Glauber dynamics of the hard-core gas on the honeycomb lattice with a site on every edge

Every site of the honeycomb lattice with a site on every edge (each corner site has 3 neighbours; each edge site has 2 neighbours) has a particle (●) or none (○). A configuration's weight has a factor 0 per bond with both ends occupied and 1/5 per particle on edge sites. At rate 1 each site is redrawn given the rest. Bound the generator's least nonzero decay rate Δ, for all large periodic systems whose sides are multiples of 6 cells.

All bounds and ranges are rounded outwards (lower limits down, upper ones up). The percentage width comes from the printed bounds.

Dobrushin's bound. A one-site difference between two coupled copies heals at rate 1. It spreads to a neighbour no faster than its influence, the total variation by which it changes that neighbour's law. So Δ ≥ 1 − Σ influence. Throughout, outside neighbours are treated as independent, even if shared or adjacent, which only adds cases. A site's law, as one neighbour (the partner) changes, with one row for each value of its odds:
other neighbours | odds ●:○ without the partner | P(●) if the partner is ●, ○ | influence
corner site:
●● | 0:1 | 0, 0 | 0
○○ | 1:1 | 0, 1/2 | 1/2
edge site:
● | 0:1 | 0, 0 | 0
○ | 1:5 | 0, 1/6 | 1/6
Here weighting corner and edge sites 5:7 multiplies each term by the neighbour's weight over the site's, and 1 − max((21/5)·1/6, (10/7)·1/2) gives Δ ≥ 2/7.

Pairs. Minus the generator is a sum H of projectors hₓ = 1 − (conditional average over site x), which commute unless adjacent, so H² ≥ H + Σ{h,h′} over bonds. Also {h,h′} ≥ −c(th + h′/t) for any t > 0, with c the two sites' maximal correlation given the rest. The largest distinct values:
their odds without each other | joint weights | c²
1:1, 1:5 | [[0,5], [1,5]] | 5²/(5·6·1·10) = 1/12
So c ≤ 0.2887. Then weighting corner and edge sites 5:4 multiplies each term by the neighbour's weight over the site's, and 1 − max((12/5)·0.2887, (5/2)·0.2887) gives Δ ≥ 0.278.

Clusters. A semidefinite program shares the products in H² among the bonds and the connected sets of k sites, so that each set's Σb{h,h′} + Σah is ≥ 0 for every boundary. Then Δ ≥ 1 − Σa, summed over the sets that contain a site.
k | shapes | boundary cases | Δ ≥ (each a constant) | Δ ≥ (each a depends on the neighbours) | unknowns in the latter | seconds
2 | 1 | 3 | 0.292 | 0.292 | 2 | 0.01
3 | 2 | 11 | 0.463 | 0.463 | 10 | 0.04
4 | 2 | 15 | 0.475 | 0.475 | 16 | 0.06
5 | 3 | 25 | 0.487 | 0.487 | 31 | 0.2
Without the positive products of non-neighbours, k = 5 gives 0.351.

Upper bound. Δ ≤ ⟨H²⟩/⟨H⟩ for any test function. Take Σεₓuₓ, with u = 1, 0 on ●, ○ and ε alternating in sign, of size 2:3 on corner and edge sites. With dₓ = hₓuₓ, the ratio is 1 + 2Σ_bonds Re(ε*ε′)⟨dd′⟩/Σ_sites |ε|²⟨d²⟩. Each average lies between its extremes over all boundary conditions of a surrounding patch:
patch | ⟨d²⟩ corner | ⟨d²⟩ edge | ⟨dd′⟩ | Δ ≤
5 sites (0.01 s) | 0.183 to 0.239 | 0.0396 to 0.088 | 0.0161 to 0.0379 | 0.730
10 sites (0.02 s) | 0.191 to 0.215 | 0.0452 to 0.0543 | 0.0168 to 0.021 | 0.621
14 sites (0.05 s) | 0.208 to 0.214 | 0.0471 to 0.0528 | 0.0183 to 0.021 | 0.581
20 sites (1 s) | 0.208 to 0.212 | 0.0472 to 0.0485 | 0.0191 to 0.0197 | 0.543
Per cell, the last is 1 + (−72·0.0191)/(8·0.212 + 27·0.0485). So 0.487 ≤ Δ ≤ 0.543, a width of 10% of the upper bound.